A donor in a parabolic well and a perpendicular magnetic field

The confinement has ω_z = 1, and B = 0.5 lies along z. In effective atomic units and without spin, H = ½(p + A)² + ½z² − 1/r, with A = (−0.25y, 0.25x, 0). Enclose E, the lowest level with L_z = m = 0 and odd parity under z → −z, in the 3D continuum.

Bounds, including intermediate ones, are rounded outwards (lower ones down, upper ones up), and each ε up to which W ≥ 0 is proved is rounded down. Gaps and percentages come from the printed numbers.

In this sector H = H₀ − 1/r with H₀ = ½p² + 0.03125ρ² + ½z², where ρ² = x² + y². Its transverse frequency is 0.25. Its spectrum in the sector starts at E₀ = 0.25 + 1.5·1 = 1.75.

Dropping the harmonic terms leaves the Coulomb level n = 2, so E ≥ −1/8. By the diamagnetic inequality in the half-space z > 0, 0.16(p + A)² − 1/r ≥ −0.125/0.32. The rest of H is at least 1.4069, so E ≥ 1.0162. Giving 0.17p² to the attraction puts its level n = 2 at −0.125/0.34. Then H₀ − 0.17p² starts at 1.75·√0.66 ≥ 1.4217. Together, E ≥ 1.0540. From above, the trial function r e^(−λr) with nℓ = 2p has ⟨H⟩ = 0.5λ² − 0.5λ + (75/32)/λ², and λ = 1.6 gives E ≤ 1.3956.

To prove E ≥ ε, show that H − ε has no negative eigenvalue. For a share t of the kinetic energy, write H − ε = [t(p² + λ²)/2 − 1/r] + W. The bracket is diagonal in the Sturmians, which are Coulomb functions with the common exponent λ and ⟨1/r⟩ = 1. Its entries are tλn − 1, with n = radial nodes + ℓ + 1, so only the first few are negative. If W ≥ 0, then W ≥ WP(PWP)⁻¹PW for any projector P (Aronszajn), and with P on a few Sturmians that leaves a finite matrix. For one function φ, with w = ⟨s, Wφ⟩ on each Sturmian s, the determinant changes sign, so that one negative eigenvalue is lifted, if ⟨φ, Wφ⟩ + Σw²/(tλn − 1) < 0. Sturmians left out of a table have w = 0.

Take t = 0.247, λ = 1.8 and ε = 1.112. Then H₀ − 0.1235p² starts at 1.75·√0.753 ≥ 1.5185. That is at least ε + tλ²/2 = 1.51214, so W ≥ 0. For the single Sturmian φ with nℓ = 2p,
  Wφ = [2.7108/r − 2.732 + 0.03125ρ² + ½z²]φ.
The table has each operator's element between s and φ at λ = 1. By scaling, w is their sum with the weights −2.732/1.8 ≈ −1.5178, 0.03125/1.8³ ≈ 0.0053584 and 0.5/1.8³ ≈ 0.085734, plus 2.7108 for s = φ.
s (nℓ) | overlap | ρ² | z² | w | tλn − 1 | w²/(tλn − 1)
2p | 2 | 6 | 9 | 0.4790 | −0.1108 | −2.071
3p | −1 | −9 | −27/2 | 0.3122 | 0.3338 | 0.2920
4p | 0 | 9√10/5 | 27√10/10 | 0.7625 | 0.7784 | 0.7469
4f | 0 | −12√10/5 | 12√10/5 | 0.6100 | 0.7784 | 0.4780
5p | 0 | −3√5/5 | −9√5/10 | −0.1797 | 1.223 | 0.02640
5f | 0 | 6√5/5 | −6√5/5 | −0.2157 | 1.223 | 0.03804
The last column and ⟨φ, Wφ⟩ = 0.4790 add up to −0.011 < 0. That lifts the bracket's only negative entry, so E ≥ 1.112.

A mixture φ = Σ c·s does better, at t = 0.24, λ = 1.8 and ε = 1.129. Then H₀ − 0.12p² starts at 1.75·√0.76 ≥ 1.5256. That covers ε + tλ²/2 = 1.5178. With ⟨X⟩ for ⟨s, Xφ⟩ at λ = 1.8,
  w = ⟨s, Wφ⟩ = 1.368·n·c − 2.749⟨1⟩ + 0.03125⟨ρ²⟩ + 0.5⟨z²⟩.
s (nℓ) | c | ⟨1⟩ | ⟨ρ²⟩ | ⟨z²⟩ | w | tλn − 1 | w²/(tλn − 1)
2p | 15 | 17.778 | 18.844 | 25.012 | 5.263 | −0.136 | −203.7
3p | −2 | −10.788 | −29.752 | −36.494 | 2.271 | 0.296 | 17.42
4p | −1 | −0.46540 | 18.227 | 17.053 | 4.903 | 0.728 | 33.02
4f | −1 | −2.2222 | −29.456 | 14.024 | 6.728 | 0.728 | 62.18
5p | 0 | 1.1785 | −0.96964 | 5.8203 | −0.3598 | 1.16 | 0.11
5f | 0 | 0.78567 | 13.343 | 3.0254 | −0.2301 | 1.16 | 0.046
6p | 0 | 0 | −3.457 | −7.935 | −4.076 | 1.592 | 10.44
6f | 0 | 0 | 0.4485 | −8.165 | −4.068 | 1.592 | 10.39
6h | 0 | 0 | 5.797 | −5.797 | −2.717 | 1.592 | 4.637
7p | 0 | 0 | 1.043 | 2.000 | 1.033 | 2.024 | 0.53
7f | 0 | 0 | −1.002 | 2.411 | 1.174 | 2.024 | 0.6810
7h | 0 | 0 | −1.6734 | 1.6734 | 0.7844 | 2.024 | 0.30
Here Σ cw = 62.77 and the last column sums to −63.95. Their total is negative, so E ≥ 1.129.

Now P takes all Sturmians with n ≤ N. The upper bound is Rayleigh–Ritz's in the same shells, with its own λ, and both are checked in interval arithmetic.
N | functions | λ | t | lower | upper | gap/binding | seconds, given λ
2 | 1 | 1.9 | 0.231 | 1.114 | 1.40 | 0.47 | 0.02
3 | 2 | 2.5 | 0.155 | 1.124 | 1.30 | 0.29 | 0.02
4 | 4 | 2 | 0.2085 | 1.1396 | 1.185 | 0.075 | 0.02
6 | 9 | 2 | 0.2068 | 1.1449 | 1.1533 | 0.014 | 0.02
8 | 16 | 2.5 | 0.1493 | 1.14737 | 1.14860 | 0.0020 | 0.02
11 | 30 | 3 | 0.1115 | 1.147725 | 1.147802 | 1.3e-4 | 0.03
15 | 56 | 4 | 0.06774 | 1.1477464 | 1.14774882 | 4.0e-6 | 0.06
21 | 110 | 4 | 0.067 | 1.147747893 | 1.147747910 | 2.8e-8 | 0.04
The binding energy obeys 0.602252090 ≤ E₀ − E ≤ 0.602252107, and relative gaps use its lower end. The earlier lower bounds fall short of the best upper one by 211% (free atom), 22% (diamagnetic inequality), 16% (shared kinetic energy), 5.9% (one-function projection) and 3.1% (mixture).

Keeping only the lowest angular momenta, at N = 11 and the same λ, with t searched afresh:
max ℓ | its weight in ψ at N = 21 (uncertified) | lower | upper
1 | 0.8987 | 1.128 | 1.27
3 | 0.0917 | 1.1459 | 1.167
5 | 0.0087 | 1.14751 | 1.1505
7 | 8.2e-4 | 1.147711 | 1.14812

At N = 11 and λ = 3, a small t leaves more Sturmians with tλn < 1, and a large t makes W ≥ 0 fail sooner:
t | 1/(tλ) | W ≥ 0 is proved up to ε = | lower
0.01 | 33.3 | 1.6962 | none found
0.03 | 11.1 | 1.5885 | 1.123
0.06 | 5.56 | 1.4266 | 1.1467
0.1115 | 2.99 | 1.1478 | 1.147725
0.22 | 1.52 | 0.5555 | 0.555

The best Ritz function's moments (uncertified), with the first trial's in brackets, are ⟨1/r⟩ ≈ 0.672 (0.800), ⟨ρ²⟩ ≈ 2.18 (1.17) and ⟨z²⟩ ≈ 1.35 (1.76).

Other levels, bounded the same way:
sector | level | lower | upper | level − E ≥ | ≤
m = 0, even in z | 1 | −0.20428 | −0.20427 | −1.35203 | −1.35201
m = −1, even in z | 1 | 0.28222 | 0.28223 | −0.86553 | −0.86551
m = −1, odd in z | 1 | 1.34629 | 1.34630 | 0.19854 | 0.19856

Varying a factor on the confining frequencies:
factor | E₀ | binding at least | at most
0.3 | 0.7 | 0.43907 | 0.43908
0.7 | 1.3 | 0.54943 | 0.54946
1 | 1.75 | 0.60225 | 0.60226
1.4 | 2.35 | 0.65522 | 0.65523